A one-dimensional mixture of four Bose gases and one Fermi gas with contact repulsion

Spinless particles fill an infinite line, with ħ = 1, total density 1 and pair potentials λc δ(x − x′). We bound the ground-state energy per particle, E, at λ = 0.05, 0.2, 0.5 and 10.

Species | Density | Mass | c with A | c with B | c with C | c with D | c with E
A (boson) | 0.1 | 1 | 8 | 1 | 0 | 0 | 2
B (boson) | 0.5 | 0.5 | 1 | 6 | 3 | 1 | 2
C (boson) | 0.1 | 1 | 0 | 3 | 3 | 3 | 0
D (boson) | 0.1 | 4 | 0 | 1 | 3 | 4 | 4
E (fermion) | 0.2 | 1 | 2 | 2 | 0 | 4 | –

Bounds on E and e(γ) are rounded outwards (lower ones down, upper ones up). Gaps come from the printed numbers.

A Lieb–Liniger gas of density n, inverse mass μ and coupling g has the energy density μn³e(γ)/2, with γ = g/(μn). Here e rises from γ at weak coupling to π²/3, and is enclosed from its integral equation, at the unrounded γ. The lowest state of any symmetry is bosonic, so this is a lower bound for any set of species that share μ and g. Split H into such pieces, where the μ's of those that hold a species add to at most its 1/mass, and the g's of those that hold a pair to at most its λc. The pieces' energies add to a lower bound. Like fermions never meet, so their coupling counts as ∞.

λ | Piece | n | μ | g | γ | e(γ) ≥ | Energy
0.05 | ABE | 0.8 | 0.13 | 0.05 | 0.481 | 0.3541 | 0.01178
0.05 | BDE | 0.8 | 0.13 | 0.05 | 0.481 | 0.3541 | 0.01178
0.05 | AE | 0.3 | 0.031 | 0.05 | 5.38 | 1.828 | 0.00077
0.05 | BC | 0.6 | 1 | 0.15 | 0.250 | 0.2009 | 0.02170
0.05 | DE | 0.3 | 0.094 | 0.15 | 5.32 | 1.819 | 0.00231
0.05 | A | 0.1 | 0.839 | 0.3 | 3.58 | 1.492 | 0.00063
0.05 | B | 0.5 | 0.74 | 0.05 | 0.135 | 0.1152 | 0.00533
0.05 | E | 0.2 | 0.615 | ∞ | ∞ | 3.289 | 0.00809
So E ≥ 0.0623. Unused coupling: CD 0.15.
0.2 | ABE | 0.8 | 0.37 | 0.2 | 0.676 | 0.4691 | 0.0444
0.2 | BDE | 0.8 | 0.21 | 0.2 | 1.19 | 0.7290 | 0.0392
0.2 | AE | 0.3 | 0.12 | 0.2 | 5.56 | 1.855 | 0.0030
0.2 | BC | 0.6 | 1 | 0.6 | 1.00 | 0.6391 | 0.0690
0.2 | DE | 0.3 | 0.0364 | 0.6 | 54.9 | 3.063 | 0.0015
0.2 | A | 0.1 | 0.51 | 1.2 | 23.5 | 2.798 | 0.0007
0.2 | B | 0.5 | 0.42 | 0.2 | 0.952 | 0.6156 | 0.0162
0.2 | E | 0.2 | 0.2636 | ∞ | ∞ | 3.289 | 0.0035
So E ≥ 0.177. Unused coupling: CD 0.6.
0.5 | ABE | 0.8 | 0.47 | 0.5 | 1.33 | 0.7908 | 0.0951
0.5 | BDE | 0.8 | 0.25 | 0.5 | 2.50 | 1.211 | 0.0775
0.5 | AE | 0.3 | 0.275 | 0.5 | 6.06 | 1.926 | 0.0072
0.5 | BC | 0.6 | 1 | 1.5 | 2.50 | 1.211 | 0.1308
0.5 | A | 0.1 | 0.255 | 3 | 118 | 3.180 | 0.0004
0.5 | B | 0.5 | 0.28 | 0.5 | 3.57 | 1.491 | 0.0261
0.5 | E | 0.2 | 0.005 | ∞ | ∞ | 3.289 | 0.0001
So E ≥ 0.337. Unused coupling: CD 1.5, DD 1.5, DE 1.5.
10 | ABE | 0.8 | 0.75 | 10 | 16.7 | 2.630 | 0.5050
10 | BDE | 0.8 | 0.25 | 10 | 50.0 | 3.042 | 0.1947
10 | BC | 0.6 | 1 | 30 | 50.0 | 3.042 | 0.3285
10 | A | 0.1 | 0.25 | 70 | 2800 | 3.285 | 0.0004
So E ≥ 1.028. Unused coupling: AE 10, BB 10, CD 30, DD 30, DE 30.

From above, a group of species shares one Lieb–Liniger wavefunction, with μ averaged over its particles and g over its pairs. Groups that overlap are independent, and add the mean field λc n n′ for each two of their species. Separate domains divide the line; n is then the density inside one, and its energy is weighted by its share.

λ | Group | Domain (share) | n | μ | g | γ | e(γ) ≤ | Energy
0.05 | A | 1 (1) | 0.1 | 1 | 0.4 | 4.00 | 1.585 | 0.00079
0.05 | BC | 1 (1) | 0.6 | 11/6 | 61/240 | 0.231 | 0.1874 | 0.03711
0.05 | D | 1 (1) | 0.1 | 0.25 | 0.2 | 8.00 | 2.147 | 0.00027
0.05 | E | 1 (1) | 0.2 | 1 | ∞ | ∞ | 3.290 | 0.01316
Mean field adds 0.02250, so E ≤ 0.0739.
0.2 | A | 1 (1) | 0.1 | 1 | 1.6 | 16.0 | 2.609 | 0.0013
0.2 | BC | 1 (1) | 0.6 | 11/6 | 61/60 | 0.924 | 0.6016 | 0.1191
0.2 | D | 1 (1) | 0.1 | 0.25 | 0.8 | 32.0 | 2.916 | 0.0004
0.2 | E | 1 (1) | 0.2 | 1 | ∞ | ∞ | 3.290 | 0.0132
Mean field adds 0.0900, so E ≤ 0.224.
0.5 | A | 1 (1) | 0.1 | 1 | 4 | 40.0 | 2.985 | 0.0015
0.5 | BC | 1 (1) | 0.6 | 11/6 | 61/24 | 2.31 | 1.154 | 0.2285
0.5 | DE | 1 (1) | 0.3 | 0.75 | ∞ | ∞ | 3.290 | 0.0333
Mean field adds 0.1850, so E ≤ 0.449.
10 | A | 1 (0.12) | 5/6 | 1 | 80 | 96.0 | 3.158 | 0.1097
10 | D | 1 (0.12) | 5/6 | 0.25 | 40 | 192 | 3.223 | 0.0280
10 | B | 2 (0.65) | 10/13 | 2 | 60 | 39.0 | 2.978 | 0.8811
10 | C | 3 (0.23) | 10/23 | 1 | 30 | 69.0 | 3.108 | 0.0294
10 | E | 3 (0.23) | 20/23 | 1 | ∞ | ∞ | 3.290 | 0.2488
So E ≤ 1.297.

Method | λ = 0.05 | λ = 0.2 | λ = 0.5 | λ = 10
E ≥, pieces of one species (0.05 s per λ) | 0.0441 | 0.107 | 0.185 | 0.401
E ≥, pieces of up to two species (0.1 s) | 0.0594 | 0.169 | 0.314 | 0.831
E ≥, pieces of up to three species (0.2 s) | 0.0623 | 0.177 | 0.337 | 1.028
E ≥, pieces of up to four species (0.2 s) | 0.0623 | 0.177 | 0.337 | 1.028
E ≥, pieces of up to five species (0.2 s) | 0.0623 | 0.177 | 0.337 | 1.028
E ≤, all independent | 0.0742 | 0.228 | 0.486 | 6.402
E ≤, one group | 2.3441 | 2.345 | 2.345 | 2.345
E ≤, all apart | 0.2005 | 0.481 | 0.817 | 1.973
E ≤, best grouping | 0.0739 | 0.224 | 0.449 | 1.297
best gap/upper bound | 16% | 21% | 25% | 21%